Proving the ground-state spin of a seven-site cluster with 10 bonds as the repulsion varies

The seven sites have one orbital each, and the 10 bonds are 1–2–…–7, 1–6, 2–7, 3–7 and 5–7. The Hamiltonian is H = −t Σ hᵢⱼ + Σ εᵢnᵢ + U Σ nᵢ↑nᵢ↓, where hᵢⱼ = Σσ (c†ᵢσ cⱼσ + h.c.) hops along a bond. Here t = 1, so energies are in units of t. The site energy εᵢ is −2 on site 7, and 0 elsewhere.

E(S) is the finite model's lowest energy with six electrons and total spin S. Which spin is lowest at each point of 3 ≤ U ≤ 12?

Lower bounds are rounded down, intervals where the spin is proved are rounded inwards, and those that contain a crossing outwards. Percentages come from the printed intervals.

The one-electron levels are −3.778, −1 (twice), −0.711, 1, 1.489 and 2, so six free electrons close a shell below a gap of 0.289. Values on a grid prove nothing in between, but each E is a minimum of functions linear in U, and so is concave. It therefore lies above the chord through any two lower bounds, between their points, and below the straight line ⟨H(U)⟩ of any one trial state, whose slope is that state's number of doubly occupied sites. The lower bounds below come from verified Cholesky factorizations (the numbers of multiplets are 490 for S = 0 and 588 for S = 1; 2.0 s in all), and the lines from the lowest state at each point, rounded upwards.

U | E(0) ≥ | line above E(0) | E(1) ≥ | line above E(1) | other spins ≥
3 | −8.6731 | −10.7487 + 0.692U | −8.5974 | −10.5618 + 0.6549U | −7.2900
4 | −8.0514 | −10.2738 + 0.5557U | −8.0076 | −10.1204 + 0.5283U | −6.8301
5 | −7.5538 | −9.7716 + 0.4436U | −7.5335 | −9.6525 + 0.4239U | −6.4651
6 | −7.1565 | −9.284 + 0.3546U | −7.1528 | −9.1976 + 0.3409U | −6.1784
6.5 | −6.9886 | −9.0543 + 0.3179U | −6.9912 | −8.9829 + 0.3065U | −6.0587
7 | −6.8379 | −8.8364 + 0.2856U | −6.8457 | −8.779 + 0.2762U | −5.9522
8 | −6.5802 | −8.439 + 0.2324U | −6.5956 | −8.4057 + 0.2263U | −5.7717
9 | −6.3691 | −8.0919 + 0.1915U | −6.3894 | −8.0778 + 0.1877U | −5.6255
10 | −6.1943 | −7.7906 + 0.1597U | −6.2175 | −7.7916 + 0.1575U | −5.5054
12 | −5.9232 | −7.3017 + 0.1149U | −5.9488 | −7.3231 + 0.1146U | −5.3206

The lines above E(1) from U = 10 and 12 meet at U ≈ 10.9207, at a height of −6.0716. The nearest rival chord, under E(0), is at −6.0695 there and clears both ends too, so S = 1 on that whole interval. Between U = 5 and 6, the chord under E(1) minus the line −9.7716 + 0.4436U above E(0) goes from 0.0201 to −0.0428, which gives S = 0 from 5 up to 5.31. Between U = 8 and 7, the chord under E(0) minus the line −8.4057 + 0.2263U above E(1) goes from 0.0151 to −0.0163, which gives S = 1 from 8 down to 7.52. The points were chosen one at a time, each near the middle of a long stretch that was still open. Using every interval's chords and the lines from its two ends, they decide this much:

point added | proved | share of the range left open
3 and 12 | S = 0 on (3, 3.18); S = 1 on (11.88, 12) | 97%
8 | S = 0 on (3, 3.25); S = 1 on (7.93, 8.24) and (11.51, 12) | 88%
6 | S = 0 on (3, 3.35) and (5.98, 6.04); S = 1 on (7.76, 8.24) and (11.51, 12) | 85%
10 | S = 0 on (3, 3.35) and (5.98, 6.04); S = 1 on (7.76, 8.45) and (9.38, 12) | 59%
5 | S = 0 on (3, 3.47), (4.78, 5.31) and (5.87, 6.04); S = 1 on (7.76, 8.45) and (9.38, 12) | 50%
7 | S = 0 on (3, 3.47), (4.78, 5.31) and (5.87, 6.07); S = 1 on (6.82, 7.41), (7.52, 8.45) and (9.38, 12) | 41%
4 | S = 0 on (3, 5.31) and (5.87, 6.07); S = 1 on (6.82, 7.41), (7.52, 8.45) and (9.38, 12) | 26%
9 | S = 0 on (3, 5.31) and (5.87, 6.07); S = 1 on (6.82, 7.41) and (7.52, 12) | 16%
6.5 | S = 0 on (3, 5.31) and (5.87, 6.11); S = 1 on (6.44, 7.41) and (7.52, 12) | 11%

The singlet and the triplet cross somewhere in 6.11 ≤ U ≤ 6.44. At U = 6.5 their lines' slopes are 0.3179 and 0.3065, so raising U favours the triplet.